Completing the square for HeH₂³⁺ as a triangle

Nuclei 1–3, of charges 2, 1, 1, are fixed in order around an equilateral triangle of side 2 about the origin of the xy plane, with 1 on the x axis. An electron in ℝ³, at distances r₁, r₂, r₃ from them, has H = −½Δ − 2/r₁ − 1/r₂ − 1/r₃ in atomic units. We bound its ground energy E from below by an inequality that holds point by point.

Bounds are rounded outwards (lower ones down, upper ones up). Gaps, and the percentages of them closed, come from the printed numbers.

For any real vector field F, ‖∇ψ + Fψ‖² ≥ 0 shows that E is at least the infimum of W = V + ½div F − ½|F|², V being H's potential. With unit vectors uᵢ pointing away from the nuclei, div uᵢ = 2/rᵢ. So F = 2u₁ + u₂ + u₃ cancels V exactly, but reaches |F| = 4 far away and proves only E ≥ −8.

The point group C₂v makes the sites within {2,3} equivalent. The distances are
site | to 1 | to 2 | to 3
1 | 0 | 2 | 2
2 | 2 | 0 | 2

Keep those cusps but let F = Σ fᵢuᵢ weaken with tᵢ = rᵢ/(rᵢ + 1.5). Then V + ½div F = Σ [(fᵢ − Zᵢ)/rᵢ + ½uᵢ·∇fᵢ], Zᵢ being the charges. Tuning the coefficients, and then searching among round ones nearby, gives
f₁ = 2 − 3t₁ − 1.5t₁² + 3t₁(t₂+t₃),
f₂ = 1 − t₂ − 1.5t₂² + 0.5t₂t₁ + 0.5t₂t₃,
and the others by symmetry. Far away every t is 1, so Σ fᵢ = 3.5 + 2×(−0.5) = 2.5 and W = −3.125. At some nearer points, in floating point, with W from the two rounded columns before it:
point | all tᵢ | all fᵢ | V + ½div F | ½F² | W
centroid | 0.43 0.43 0.43 | 1.55 0.47 0.47 | −2.074 | 0.579 | −2.653
midway 1–2 | 0.40 0.40 0.54 | 1.68 0.55 0.25 | −1.906 | 0.676 | −2.582
midway 2–3 | 0.54 0.40 0.40 | 1.25 0.55 0.55 | −1.962 | 0.778 | −2.740
1.5 beyond 1, seen from the centroid | 0.50 0.69 0.69 | 2.20 0.0004 0.0004 | −0.477 | 2.429 | −2.906
1.5 beyond 2, seen from the centroid | 0.69 0.50 0.69 | 1.68 0.47 0.0004 | −0.747 | 2.281 | −3.028
At a nucleus W stays finite, but can depend on the direction of approach: −2.76 ± 0.19 at 1 and −2.61 ± 0.21 at 2. The lowest value that a search finds is −3.307, at the distances 0.80, 2.1, 2.1 from the nuclei. Points prove nothing between them, so interval arithmetic covers space, up to symmetry, with about 20000 boxes, and proves W ≥ −3.31 in all of them and beyond. Hence E ≥ −3.31.

W is concave in the coefficients, so tuning them is a convex problem. The proved floors below come from unrounded coefficients, tuned with a penalty on their size and a margin far away to spare boxes; the last column is the optimum without those, on sample points and uncertified. If ten million boxes give no proof, the penalty is raised, and the table counts only the last try. Gaps are measured from the top of −3.0376 ≤ E ≤ −3.0288, which 17 Sturmian shells give in 4.3 s.
terms in fᵢ | coefficients | E ≥ | gap/(−E) | boxes | time | optimum
tᵢ | 2 | −4.99 | 65% | 2000 | 0.4 s | −4.96
up to tᵢ² | 4 | −4.09 | 35% | 5000 | 0.2 s | −4.02
up to tᵢ⁴ | 8 | −3.3 | 9.0% | 30000 | 0.3 s | −3.29
up to tᵢ², tᵢtⱼ | 7 | −3.27 | 8.0% | 10000 | 1.1 s | −3.25
up to tᵢ³, tᵢtⱼ | 9 | −3.16 | 4.3% | 20000 | 0.5 s | −3.15
up to tᵢ⁴, tᵢtⱼ, tᵢ²tⱼ, tᵢtⱼ² | 17 | −3.047 | 0.60% | 1000000 | 4.3 s | −3.046

From the optimum −4.02, two more powers of tᵢ close 74% of the gap, and the products tᵢtⱼ instead close 78%. Leaving out one product and its symmetric partners lowers the optimum −3.25 to −3.63 for t₁t₂ (2 apart), but widens the fourth row's optimal gap by under a fifth for t₂t₃ (2 apart).